Three proposed lower bounds for masses 5, 1 and 4 and charges −1, −1 and 5

In the 3D continuum (ħ = 1), three particles with masses 5, 1 and 4 and charges −1, −1 and 5 have
H = p₁²/10 + p₂²/2 + p₃²/8 + 1/r₁₂ − 5/r₁₃ − 5/r₂₃.
E is the bottom of the spectrum at zero total momentum.
Test these claims.
(a) p₃² = (p₁ + p₂)² ≤ 2p₁² + 2p₂² decouples the particles, with masses 10/7 and 2/3. Dropping the repulsion, E ≥ −(10/7)·5²/2 − (2/3)·5²/2.
(b) With reduced masses the bare state is exp(−100r₁₃/9 − 4r₂₃), where ⟨r₁₂⟩ ≤ 0.4043. Bazley's projection gives E ≥ −340/9 + min(1/0.4043, 15/2).
(c) Give each attracted particle half of p₃²/8, for reduced masses 40/13 and 8/9, and drop the repulsion: E ≥ −(40/13)·5²/2 − (8/9)·5²/2.

Final and intermediate bounds are rounded outwards (lower ones down, upper ones up) unless marked otherwise, with their coefficients rounded in the safe direction and the masses around a fixed centre up. Gaps come from the printed bounds.

1. A trial state. Any state's mean energy bounds E from above. Put r₁₂ = x + y, r₁₃ = x + z, r₂₃ = y + z, with volume r₁₂r₁₃r₂₃ dx dy dz. For the weight exp(−αx − βy − γz), let Π = αβγ. In units of 1/Π³, the overlap (the integral of 1) is 2(α + β + γ)(αβ + αγ + βγ) − 4Π, and the integral of 1/r₁₂ is 2α²β² + (α + β + γ)Π. By parts, ψ = e^(−F) has ⟨p²⟩ = ⟨∇²F⟩/2. Take ψ = exp(−r₁₂/2 − 6r₁₃ − 3r₂₃/2).
ψ² has (α, β, γ) = (13, 4, 15), Π = 780 and overlap 2·32·307 − 4·780 = 16528. 1/r₁₂ gives 2·52² + 24960 = 30368, 1/r₁₃ gives 2·195² + 24960 = 101010 and 1/r₂₃ gives 2·60² + 24960 = 32160.
Then p₁² gives (1/2)·30368 + 6·101010 = 621244, p₂² gives (1/2)·30368 + (3/2)·32160 = 63424 and p₃² gives 6·101010 + (3/2)·32160 = 654300. The kinetic energy is 0.1·621244 + (1/2)·63424 + (1/8)·654300 = 175623.9 and the net attraction is −30368 + 5·101010 + 5·32160 = 635482.
Multiplying the exponents by λ gives ⟨H⟩ ≤ 10.6259λ² − 38.4488λ. At λ ≈ 1.809, E ≤ −38.4488²/(4·10.6259) ≤ −34.780.

2. A bound that holds. Since p₃² = (p₁ + p₂)² = 0.55p₁² − 11p₂²/9 + (20/9)(0.45p₁ + p₂)², the kinetic energy is at least that of masses 2.97 and 1.44 around a fixed centre. Without 1/r₁₂ the ground state is exp(−14.85r₁₃ − 7.2r₂₃), at −297/8 − 18 = −441/8, and the next level is 27/2 higher. The bare ground state has ⟨r₁₂⟩ = 3/29.7 + 3/14.4 − (3·14.85² + 7·14.85·7.2 + 3·7.2²)/(2·22.05³) ≤ 0.2364, so by Cauchy–Schwarz 1/r₁₂ is at least 1/0.2364 times its projector. That lifts this one state and leaves the next level where it is.
E ≥ −441/8 + min(1/0.2364, 27/2) ≥ −50.895.

3. The claims.
(a) comes to −26.191 (rounded down), and is false: the trial state lies at least 8.589 below it. That raises the kinetic energy, where a lower bound has to lower it.
(b) comes to about −35.304, which the bounds here don't decide. The argument fails. That state isn't an eigenfunction without repulsion. The term (1/4)p₁·p₂ takes both signs, and a correlated state can make it negative.
(c) comes to −49.573 (rounded down), and is sound. The two atoms don't commute, but a sum of operators is at least the sum of their minima.

Result: −49.573 ≤ E ≤ −34.780. Relative to the trial state's total binding, 34.780, the gaps are 46.3% (Bazley) and 42.5% (claim (c)).